19 free fermions in a dodecomino

· · A · · ·
· B C D E F
G H I J K ·
· · L · · ·

A to L are unit squares. Spinless fermions fill the lowest 19 levels λₙ of the continuum −∇² in their union, which has hard walls. Bound each level and the total energy. Which level is sin πx sin πy?

Bounds are rounded outwards (lower ones down, upper ones up). Gaps and percentages come from the printed bounds.

With area 12, the Li–Yau bound on the sum is 2π×19²/12 ≥ 189.0. Cutting the region into rectangles, and freeing each side that isn't entirely wall, lowers every level. A rectangle's levels are π² times the sum of (half-waves/length)² along x and y:

piece | size | hard on | levels/π²
A | 1×1 | left, right, top | 1 + (1/2)² = 5/4; too high: 1 + (3/2)² = 13/4
BH | 1×2 | bottom, top | 0 + (1/2)² = 1/4; 0 + 1 = 1; 1 + (1/2)² = 5/4; 1 + 1 = 2; too high: 0 + (3/2)² = 9/4
CI | 1×2 | no side | 0 + 0 = 0; 0 + (1/2)² = 1/4; 0 + 1 = 1; 1 + 0 = 1; 1 + (1/2)² = 5/4; 1 + 1 = 2; too high: 0 + (3/2)² = 9/4
DEJK | 2×2 | bottom, top | 0 + (1/2)² = 1/4; (1/2)² + (1/2)² = 1/2; 0 + 1 = 1; (1/2)² + 1 = 5/4; 1 + (1/2)² = 5/4; 1 + 1 = 2; too high: 0 + (3/2)² = 9/4
F | 1×1 | right, bottom, top | (1/2)² + 1 = 5/4; too high: (3/2)² + 1 = 13/4
G | 1×1 | left, bottom, top | (1/2)² + 1 = 5/4; too high: (3/2)² + 1 = 13/4
L | 1×1 | left, right, bottom | 1 + (1/2)² = 5/4; too high: 1 + (3/2)² = 13/4

Hard partitions raise every level:

piece | size | levels/π²
A, F, G, L | 1×1 | 1 + 1 = 2; too high: 1 + 2² = 5
BCDEHIJK | 4×2 | (1/4)² + (1/2)² = 5/16; (1/2)² + (1/2)² = 1/2; (3/4)² + (1/2)² = 13/16; (1/4)² + 1 = 17/16; (1/2)² + 1 = 5/4; 1 + (1/2)² = 5/4; (3/4)² + 1 = 25/16; (5/4)² + (1/2)² = 29/16; 1 + 1 = 2; (1/4)² + (3/2)² = 37/16; (1/2)² + (3/2)² = 5/2; (3/2)² + (1/2)² = 5/2; (5/4)² + 1 = 41/16; (3/4)² + (3/2)² = 45/16; 1 + (3/2)² = 13/4; (3/2)² + 1 = 13/4; too high: (7/4)² + (1/2)² = 53/16

Crouzeix–Raviart levels μₙ on triangles of diameter at most h give 1/λₙ ≤ 1/μₙ + (0.1893h)² (Liu). This proves λ₂₂ ≥ 31.2, which lets the Lehmann–Goerisch method turn 21 piecewise polynomial Ritz functions into lower bounds. Level by level, there are four lower bounds and two upper ones:

n | ≥ cut | ≥ enclosing 6×4 box | ≥ Liu | ≥ Lehmann | ≤ Ritz | ≤ partitioned
1 | 0 | 0.89 | 2.65 | 2.67495 | 2.67496 | 3.09
2 | 2.46 | 1.71 | 4.52 | 4.54067 | 4.54069 | 4.94
3 | 2.46 | 2.74 | 7.20 | 7.24895 | 7.24898 | 8.02
4 | 2.46 | 3.08 | 7.97 | 8.07195 | 8.07200 | 10.49
5 | 4.93 | 3.56 | 10.05 | 10.13794 | 10.13798 | 12.34
6 | 9.86 | 4.93 | 11.26 | 11.32916 | 11.32918 | 12.34
7 | 9.86 | 5.00 | 12.78 | 12.88334 | 12.88338 | 15.43
8 | 9.86 | 5.82 | 13.15 | 13.25536 | 13.25539 | 17.89
9 | 9.86 | 6.64 | 14.13 | 14.24068 | 14.24072 | 19.74
10 | 12.33 | 6.85 | 15.70 | 15.81222 | 15.81225 | 19.74
11 | 12.33 | 7.47 | 16.34 | 16.45657 | 16.45660 | 19.74
12 | 12.33 | 8.01 | 17.95 | 18.10434 | 18.10438 | 19.74
13 | 12.33 | 9.32 | 19.60 | 19.73920 | 19.73921 | 19.74
14 | 12.33 | 9.93 | 21.13 | 21.35537 | 21.35544 | 22.83
15 | 12.33 | 10.14 | 22.51 | 22.75341 | 22.75355 | 24.68
16 | 12.33 | 10.48 | 23.53 | 23.83343 | 23.83360 | 24.68
17 | 12.33 | 10.96 | 24.19 | 24.46802 | 24.46823 | 25.30
18 | 19.73 | 12.33 | 25.85 | 26.18004 | 26.18041 | 27.76
19 | 19.73 | 12.33 | 27.02 | 27.36147 | 27.36215 | 32.08

Below, bracketing sums the cut and partitioned columns, and the finer Liu row and the last row sum theirs. The other rows are separate runs. Rows with a polynomial degree use Lehmann–Goerisch and Ritz, on meshes that are plain or graded towards the re-entrant corners. Liu's totals are compared with the last upper bound.

method | size | total ≥ | total ≤ | gap/upper | time
bracketing | 7 and 5 pieces | 189 | 341 | 45% | –
Liu, h = 0.35 | 536 edges | 265.0 | – | 12% | 90 ms
Liu, h = 0.088 | 9056 edges | 297.5 | – | 0.98% | 1.5 s
degree 2 | 153 functions | no bound, as Ritz value 21 is 32.08 | 313.9 | – | 10 ms
degree 3 | 373 functions | 296.5 | 301.4 | 1.6% | 40 ms
degree 3, graded | 985 functions | 299.3 | 300.8 | 0.50% | 90 ms
degree 5, graded | 4581 functions | 300.4470 | 300.4491 | 0.00070% | 0.4 s

The function sin πx sin πy vanishes on every grid line, so 2π² = 19.739… is an exact level. Only the enclosure of λ₁₃ contains it, so it is that level, and simple. It has 12 nodal domains, where Courant's theorem allows 13.